Ground state of a quantum graph with two independent loops and eleven Dirichlet ends

The wires are AB, AC, BD, CE, DE, DF, DG, FH, GH, GI, GJ, JK, KL, KN, LM, AO, BO, CO, EO, FO, GO, HO, JO, LO, MO, MO of length 1. On each, the Hamiltonian is −d²/dx². At an end marked O, ψ = 0. At the vertices A to N, ψ is continuous and its outgoing slopes add up to zero. Bound the lowest level λ₁.

Bounds are rounded outwards (lower ones down, upper ones up), and the tabulated energies are rounded up. Gaps come from the printed bounds.

The total length is 26, and cutting GI or KN would isolate a part from O, so rearrangement onto an interval with one free end gives λ₁ ≥ π²/2704 ≥ 0.00365.

The torsion function w solves −w″ = 1. Its vertex values, named after the vertices, obey Σ(own − neighbour's)/ℓ = Σℓ/2, summed over a vertex's wires, of lengths ℓ:

6A − 2B − 2C = 3
−2A + 6B − 2D = 3
−2A + 6C − 2E = 3
−B + 4D − E − F − G = 2
−2C − 2D + 6E = 3
−2D + 6F − 2H = 3
−2D + 10G − 2H − 2I − 2J = 5
−2F − 2G + 6H = 3
−2G + 2I = 1
−2G + 6J − 2K = 3
−2J + 6K − 2L − 2N = 3
−2K + 6L − 2M = 3
−2L + 6M = 3
−2K + 2N = 1

So (A, B, C, D, E, F, G, H, I, J, K, L, M, N) = (723, 816, 723, 1095, 816, 857, 1051, 846, 1261, 1003, 1328, 813, 481, 1538)/420.

wire | ℓ | w, with x from the first end | maximum | ∫w | ∫w²
AB | 1 | 241/140 + 101x/140 − x²/2 | 1.982 at x = 101/140 | 1.915 | 3.675
AC | 1 | 241/140 + x/2 − x²/2 | 1.846 at x = 1/2 | 1.805 | 3.259
BD | 1 | 68/35 + 163x/140 − x²/2 | 73/28 at D | 2.358 | 5.600
CE | 1 | 241/140 + 101x/140 − x²/2 | 1.982 at x = 101/140 | 1.915 | 3.675
DE | 1 | 73/28 − 23x/140 − x²/2 | 73/28 at D | 2.358 | 5.600
DF | 1 | 73/28 − x/15 − x²/2 | 73/28 at D | 2.407 | 5.822
DG | 1 | 73/28 + 83x/210 − x²/2 | 2.685 at x = 83/210 | 2.638 | 6.962
FH | 1 | 857/420 + 199x/420 − x²/2 | 2.153 at x = 199/420 | 2.111 | 4.457
GH | 1 | 1051/420 + x/84 − x²/2 | 2.502 at x = 1/84 | 2.342 | 5.505
GI | 1 | 1051/420 + x − x²/2 | 3.002 at I | 2.836 | 8.063
GJ | 1 | 1051/420 + 27x/70 − x²/2 | 2.577 at x = 27/70 | 2.529 | 6.396
JK | 1 | 1003/420 + 107x/84 − x²/2 | 3.162 at K | 2.858 | 8.221
KL | 1 | 332/105 − 61x/84 − x²/2 | 3.162 at K | 2.632 | 7.055
KN | 1 | 332/105 + x − x²/2 | 3.662 at N | 3.495 | 12.239
LM | 1 | 271/140 − 61x/210 − x²/2 | 1.936 at L | 1.624 | 2.690
AO | 1 | 241/140 − 171x/140 − x²/2 | 1.721 at A | 0.944 | 1.140
BO | 1 | 68/35 − 101x/70 − x²/2 | 68/35 at B | 1.055 | 1.428
CO | 1 | 241/140 − 171x/140 − x²/2 | 1.721 at C | 0.944 | 1.140
EO | 1 | 68/35 − 101x/70 − x²/2 | 68/35 at E | 1.055 | 1.428
FO | 1 | 857/420 − 647x/420 − x²/2 | 2.040 at F | 1.104 | 1.566
GO | 1 | 1051/420 − 841x/420 − x²/2 | 2.502 at G | 1.335 | 2.304
HO | 1 | 141/70 − 53x/35 − x²/2 | 2.014 at H | 1.090 | 1.529
JO | 1 | 1003/420 − 793x/420 − x²/2 | 2.388 at J | 1.277 | 2.108
LO | 1 | 271/140 − 201x/140 − x²/2 | 1.936 at L | 1.051 | 1.419
MO | 1 | 481/420 − 271x/420 − x²/2 | 1.145 at M | 0.656 | 0.541
MO | 1 | 481/420 − 271x/420 − x²/2 | 1.145 at M | 0.656 | 0.541

For a positive function, the least value of −w″/w is a lower bound (Barta), so λ₁ ≥ 1/max w ≥ 0.2730. As a trial state, w gives λ₁ ≤ ∫w/∫w² ≈ 46.990/104.36, at most 0.4503.

Grounding one more vertex (ψ = 0 there) gives a lowest level of at most λ₂. The new torsion function peaks at 3.634 for A, 3.597 for B, 3.634 for C, 3.426 for D, 3.597 for E, 3.546 for F, 3.016 for G, 3.482 for H, 3.456 for I, 2.308 for J, 2.632 for K, 2.863 for L, 3.367 for M and 2.812 for N. With J grounded it has A = 1193/718, B = 1309/718, C = 1193/718, D = 1657/718, E = 1309/718, F = 1317/718, G = 1257/718, H = 1217/718, I = 808/359, K = 22/13, L = 18/13, M = 25/26, N = 57/26 and peaks on DF, so Barta gives λ₂ ≥ 0.433.

With more digits, the energy of w is 46.99048/104.3619 ≈ 0.450265, and its variance is 26/104.3619 − 0.450265² ≈ 0.04639. Temple's inequality needs λ₂ above that energy, so 0.433 is of no use with w. Each further step solves −v″ = w and replaces w by v. The table gives its energy and variance, and Temple's bound both with λ₂ ≥ 0.433 and with λ₂ ≥ 0.579, which an exact count of levels proves.

step | upper | variance | lower, with 0.433 | with 0.579 | smaller gap/upper | time so far
1 | 0.4503 | 0.04639 | no bound | 0.0898 | 80% | 1 ms
2 | 0.4299 | 0.00248 | no bound | 0.4132 | 3.9% | 5 ms
3 | 0.4247 | 0.000851 | 0.3221 | 0.4191 | 1.3% | 8 ms
4 | 0.422363 | 0.000408 | 0.3840 | 0.4197 | 0.63% | 10 ms

With the bound on λ₂ at 1.37 times the last energy, this converges slowly. On a wire of length ℓ, a solution of energy k² is fixed by its end values, which allows an exact count. The number of levels below k² is Σ⌊kℓ/π⌋ plus the number of negative Gaussian pivots of the vertex matrix with diagonal Σ cot kℓ and off-diagonals −1/sin kℓ.

Here every kℓ is below π, so only the pivots count.

k | pivots, A to N | count
0.6479 | 3.96, 3.27, 3.12, 4.41, 2.31, 3.13, 5.55, 2.30, 0.657, 2.63, 2.92, 3.02, 3.06, 0.00045 | 0
0.648 | 3.96, 3.27, 3.12, 4.40, 2.31, 3.13, 5.55, 2.30, 0.656, 2.62, 2.92, 3.02, 3.05, −0.00021 | 1

The count alone gives 0.41977 ≤ λ₁ ≤ 0.41991.